Ranking eight arrangements of CH₂⁶⁺ at R = 1 bohr

Two electrons (three for doublets and quartets) move in the continuum around fixed charges Z = 6, 1 and 1. In atomic units Ĥ is the sum of h = −∇²/2 − ΣZ/r for each electron and the Coulomb energies among the electrons and among the centres. With R = 1, the shapes are:
(a) H(1) and H(2) are each a distance R from C, at an angle of 30° (C2v, in the yz plane)
(b) H(1) and H(2) are each a distance R from C, at an angle of 45° (C2v, in the yz plane)
(c) H(1) and H(2) are each a distance R from C, at an angle of 90° (C2v, in the yz plane)
(d) C and H(2) are each a distance R from H(1), at an angle of 90° (Cs)
(e) H(1) and H(2) are each a distance R from C, at an angle of 120° (C2v, in the yz plane)
(f) C and H(2) are each a distance R from H(1), at an angle of 120° (Cs)
(g) H(1) and H(2) are each a distance R from C, at an angle of 150° (C2v, in the yz plane)
(h) C, H(1) and H(2) form an equilateral triangle of side R (C2v, in the yz plane)
How are their lowest singlets, triplets, doublets and quartets ordered?

Bounds are rounded outwards (lower ones down, upper ones up). Widths come from the printed bounds.

Each shape's own Coulomb energy, and certified bounds on its lowest one-electron levels, are:

shape | centres' energy | lower bounds on the levels of h
(a) | 1/0.5176 + 2·6/1 ≈ 13.932 | 1a₁ −20.009, 2a₁ −7.696, 1b₂ −6.335
(b) | 1/0.765 + 2·6/1 ≈ 13.307 | 1a₁ −20.011, 2a₁ −7.512, 1b₂ −6.403
(c) | 2·6/1 + 1/1.414 ≈ 12.707 | 1a₁ −20.007, 2a₁ −7.048, 1b₂ −6.643
(d) | 1/1 + 6/1 + 6/1.414 ≈ 11.243 | 1a′ −19.718, 2a′ −7.036, 3a′ −6.134
(e) | 2·6/1 + 1/1.732 ≈ 12.577 | 1a₁ −20.004, 2a₁ −6.790, 1b₂ −6.770
(f) | 1/1 + 6/1 + 6/1.732 ≈ 10.464 | 1a′ −19.596, 2a′ −6.876, 3a′ −5.961
(g) | 2·6/1 + 1/1.932 ≈ 12.518 | 1a₁ −20.005, 1b₂ −6.848, 2a₁ −6.567
(h) | 1/1 + 2·6/1 = 13 | 1a₁ −20.007, 2a₁ −7.343, 1b₂ −6.482

The electrons' repulsion is positive, so filling those levels gives a lower bound, called bare. Bazley's bound restores part of the repulsion, by the Cauchy–Schwarz inequality 1/r₁₂ ≥ (Q r₁₂ Q)⁻¹ on a set Q of orbital pairs. Correlated Gaussians give the upper bound. If that lies below Bazley's bound ρ on the next level of the same symmetry (or a later one, if several are treated together), their residual, weighted by the inverse kinetic energy, gives a third lower bound (Temple and Lehmann). The lowest singlet has no node and so is totally symmetric, while for other spins the lower bounds are taken over every symmetry and Gaussians are tried in the likeliest. The leading configurations' weights are uncertified. Energies below include the centres' own, unrounded. Each enclosure's width is divided by the difference between the table's highest and lowest upper bounds, and braces group overlapping enclosures.

singlet | lowest found | bare | Bazley | best enclosure | width
(a) | ¹A₁ (1a₁)² 99% | −26.087 | −22.744 | [−22.4937312, −22.4937171] | 0.00054%
(b) | ¹A₁ (1a₁)² 99% | −26.716 | −23.369 | [−23.1167276, −23.1167133] | 0.00055%
(c) | ¹A₁ (1a₁)² 99% | −27.307 | −23.959 | [−23.7086832, −23.7086697] | 0.00052%
(d) | ¹A′ (1a′)² 99% | −28.194 | −24.861 | [−24.5875080, −24.5874801] | 0.0011%
(e) | ¹A₁ (1a₁)² 99% | −27.431 | −24.078 | [−23.8343037, −23.8342900] | 0.00052%
(f) | ¹A′ (1a′)² 99% | −28.728 | −25.376 | [−25.1053028, −25.1052851] | 0.00068%
(g) | ¹A₁ (1a₁)² 99% | −27.493 | −24.139 | [−23.8913300, −23.8913160] | 0.00054%
(h) | ¹A₁ (1a₁)² 99% | −27.014 | −23.669 | [−23.4207764, −23.4207633] | 0.00050%

So (f) < (d) < (g) < (e) < (c) < (h) < (b) < (a), with (f) the lowest of these by at least 0.5177771. Of 28 comparisons with the upper bounds, the bare bounds settle 0, Bazley's 25 and the best 28. Without the centres' energy the order is (a) < (b) < (h) < (c) < (e) < (g) < (d) < (f).

triplet | lowest found | bare | Bazley | best enclosure | width
(a) | ³A₁ 1a₁ 2a₁ 98% | −13.774 | −12.572 | [−12.560704, −12.560424] | 0.012%
(b) | ³A₁ 1a₁ 2a₁ 98% | −14.217 | −13.003 | [−12.988588, −12.988314] | 0.012%
(c) | ³A₁ 1a₁ 2a₁ 98% | −14.348 | −13.125 | [−13.112750, −13.112133] | 0.027%
(d) | ³A′ 1a′ 2a′ 98% | −15.512 | −14.340 | [−14.32293, −14.32103] | 0.084%
(e) | ³A₁ 1a₁ 2a₁ 97% | −14.217 | −13.009 | [−12.998222, −12.997343] | 0.039%
(f) | ³A′ 1a′ 2a′ 98% | −16.008 | −14.843 | [−14.81951, −14.81824] | 0.056%
(g) | ³B₂ 1a₁ 1b₂ 98% | −14.336 | −13.037 | [−13.021146, −13.020843] | 0.013%
(h) | ³A₁ 1a₁ 2a₁ 98% | −14.350 | −13.129 | [−13.118861, −13.118508] | 0.016%

So (f) < (d) < (h) < (c) < (g) < (e) < (b) < (a), with (f) the lowest of these by at least 0.49531. Of 28 comparisons with the upper bounds, the bare bounds settle 9, Bazley's 26 and the best 28. Without the centres' energy the order is (a) < (b) < (h) < (c) < (e) < (d) < (g) < (f).

doublet | lowest found | bare | Bazley | best enclosure | width
(b) | ²A₁ | −34.228 | −28.478 | [−28.2691, −28.1992] | 291%
(e) | ²A₁ | −34.221 | −28.483 | [−28.329, −28.2116] | 489%
(g) | ²B₂ | −34.341 | −28.459 | [−28.384, −28.1876] | 818%

No doublet was sought for (a), (c), (d), (f) or (h). For the others {(g), (e), (b)}. Of 3 comparisons with the upper bounds, the bare bounds settle 0, Bazley's 0 and the best 0. Without the centres' energy the order is (b) < {(e), (g)}.

quartet | lowest found | bare | Bazley | best enclosure | width
(b) | ⁴B₂ | −20.620 | −17.234 | [−17.234, −17.198] | 7.5%
(e) | ⁴B₂ | −20.987 | −17.708 | [−17.708, −17.6803] | 5.7%
(g) | ⁴B₂ | −20.903 | −17.704 | [−17.704, −17.6769] | 5.6%

No quartet was sought for (a), (c), (d), (f) or (h). For the others {(e), (g)} < (b). Of 3 comparisons with the upper bounds, the bare bounds settle 0, Bazley's 2 and the best 2. Without the centres' energy the order is (b) < (e) < (g).